Where are the electrons of No¹²⁺?

The nobelium ion No¹²⁺ has 90 electrons and a fixed nucleus, with H = Σᵢ(−½∇ᵢ² − 102/rᵢ) + W (continuum, nonrelativistic, atomic units), where W sums 1/rᵢⱼ over 4005 pairs. Let n count the electrons within R of the nucleus. Bound ⟨n⟩ in an exact ground state, of energy E, for R = 0.02, 0.066, 0.17, 0.45 and 1.5 bohr.

Bounds are rounded outwards (lower ones down, upper ones up). The gap and percentages come from the printed numbers.

The Hartree–Fock determinant [Xe] 4f¹⁴ 5d¹⁰ 5f¹⁰ 6s² ⁵I gives E ≤ −32748. So for any number t, a lower bound L on H + tn gives, in the ground state, t⟨n⟩ ≥ L − E ≥ L + 32748. Smearing the 90 electrons to Gaussians of width s lowers their repulsion, and their difference from a screening charge (charges q shaped like exp(−r²/a²)) has a positive Coulomb energy. Dropping that square gives Onsager's inequality W ≥ Σᵢu(rᵢ) − D, with u(r) = maxₛ[Σq erf(r/√(a² + s²))/r − 1/(√(2π)s)] and D = ΣΣqq′/√(π(a² + a′²)). That leaves independent electrons, whose lowest levels we add up. At t = 0, (q, a) = (3.2, 0.019), (13.2, 0.068), (34.2, 0.2), (38.9, 0.58) gives D ≤ 11993.39 (the unrounded sum of self-energies near 215, 1022, 2333, 1041 and cross terms near 675, 615, 242, 2411, 992, 2447). At a few radii, with one term for each Gaussian and the smeared electron's self-energy last, adding the terms as rounded:

r | best s | u(r) | screened charge 102 − ru
0.01 | 0.011 | 154 + 215 + 193 + 76 − 36 = 602 | 96.0
0.03 | 0.016 | 97 + 201 + 191 + 76 − 25 = 540 | 85.8
0.1 | 0.034 | 32.0 + 123.7 + 175.9 + 74.8 − 11.7 = 394.7 | 62.5
0.3 | 0.082 | 10.7 + 44.0 + 108.3 + 68.9 − 4.9 = 227.0 | 33.9
1 | 0.30 | 3.20 + 13.20 + 34.20 + 37.72 − 1.33 = 86.99 | 15.0
3 | 1.2 | 1.07 + 4.40 + 11.39 + 12.95 − 0.33 = 29.48 | 13.6

Lower bounds on the filled levels of −½∇² − 102/r + u are 1s² −4616.59, 2s² −829.71, 2p⁶ −808.04, 3s² −223.85, 3p⁶ −212.48, 3d¹⁰ −190.60, 4s² −65.95, 4p⁶ −60.38, 4d¹⁰ −49.76, 4f¹⁴ −34.85, 5s² −20.72, 5p⁶ −18.36, 5d¹⁰ −14.08, 5f¹² −8.74, so E ≥ −21246.38 − 11993.39 ≥ −33240. That gap, 492 or 1.5% of the upper bound's size, gets divided by t, so t can't be small, while a large t distorts the atom.

The term tn is a barrier of radius R for t > 0, which bounds the count from below, and a well for t < 0, which bounds it from above. The screening is refitted each time. The table has the best t tried from a round series, and, if that gives information, a smaller and a larger one.

R | t | L | count
0.02 | 1000 | −31271 | ≥ 1.4
0.02 | 2000 | −29493 | ≥ 1.6
0.02 | 5000 | −25552 | ≥ 1.4
0.02 | −1000 | −35421 | ≤ 2.7
0.02 | −2000 | −37856 | ≤ 2.6
0.02 | −5000 | −47483 | ≤ 3.0
0.066 | 200 | −31312 | ≥ 7.1
0.066 | 500 | −28758 | ≥ 7.9
0.066 | 1000 | −25637 | ≥ 7.1
0.066 | −200 | −35363 | ≤ 13.1
0.066 | −500 | −38982 | ≤ 12.5
0.066 | −1000 | −46322 | ≤ 13.6
0.17 | 70 | −31329 | ≥ 20.2
0.17 | 150 | −29343 | ≥ 22.7
0.17 | 300 | −26444 | ≥ 21.0
0.17 | −70 | −35336 | ≤ 37.0
0.17 | −150 | −38018 | ≤ 35.2
0.17 | −300 | −43851 | ≤ 37.1
0.45 | 30 | −31483 | ≥ 42.1
0.45 | 70 | −29462 | ≥ 46.9
0.45 | 150 | −26711 | ≥ 40.2
0.45 | −20 | −34474 | ≤ 86.3
0.45 | −50 | −36467 | ≤ 74.4
0.45 | −100 | −40415 | ≤ 76.7
1.5 | 20 | −31611 | ≥ 56.8
1.5 | 50 | −29674 | ≥ 61.4
1.5 | 100 | −26958 | ≥ 57.9
1.5 | −700 | −96236 | ≤ 90.7 (no information)

For the barrier of height 2000 and radius 0.02, (q, a) = (2.9, 0.021), (13.3, 0.07), (34, 0.2), (39.4, 0.58) gives D ≤ 11796.42 and, per electron, the lower bounds 1s² −3220.16, 2p⁶ −743.95, 2s² −719.64, 3s² −200.07, 3p⁶ −196.44, 3d¹⁰ −193.07, 4s² −59.45, 4p⁶ −55.96, 4d¹⁰ −50.46, 4f¹⁴ −35.53, 5s² −18.82, 5p⁶ −17.09, 5d¹⁰ −14.16, 5f¹² −8.77, so H + tn ≥ −17696.48 − 11796.42 ≥ −29493. Hence ⟨n⟩ ≥ (−29493 + 32748)/2000 ≥ 1.6.

For the well of depth 2000 and radius 0.02, (q, a) = (4.3, 0.019), (13.6, 0.07), (35.1, 0.21), (36.4, 0.6) gives D ≤ 12301.40 and, per electron, the lower bounds 1s² −6198.76, 2p⁶ −936.19, 2s² −901.56, 3p⁶ −242.09, 3s² −238.98, 3d¹⁰ −187.04, 4s² −70.10, 4p⁶ −68.48, 4d¹⁰ −48.90, 4f¹⁴ −34.10, 5s² −22.18, 5p⁶ −20.85, 5d¹⁰ −14.15, 6s² −9.13, 5f¹⁰ −8.87, so H + tn ≥ −25554.08 − 12301.40 ≥ −37856. Hence ⟨n⟩ ≤ (−37856 + 32748)/(−2000) ≤ 2.6.

Taking the best rows, and that the count lies between 0 and 90:

R | subshells with ⟨r⟩ < R | determinant's count | certified count | enclosed charge 102 − ⟨n⟩
0.02 | 1s | 2.1 | 1.6 to 2.6 | 99.4 to 100.4
0.066 | 1s 2s 2p | 10.0 | 7.9 to 12.5 | 89.5 to 94.1
0.17 | 1s 2s 2p 3s 3p 3d | 28.2 | 22.7 to 35.2 | 66.8 to 79.3
0.45 | 1s 2s 2p 3s 3p 3d 4s 4p 4d 4f | 59.8 | 46.9 to 74.4 | 27.6 to 55.1
1.5 | 1s 2s 2p 3s 3p 3d 4s 4p 4d 4f 5s 5p 5d 5f 6s | 89.1 | 61.4 to 90.0 | 12.0 to 40.6

The intervals span 48%, 46%, 44%, 46% and 32% of the determinant's counts. On average at most 28.6 electrons lie beyond 1.5 bohr.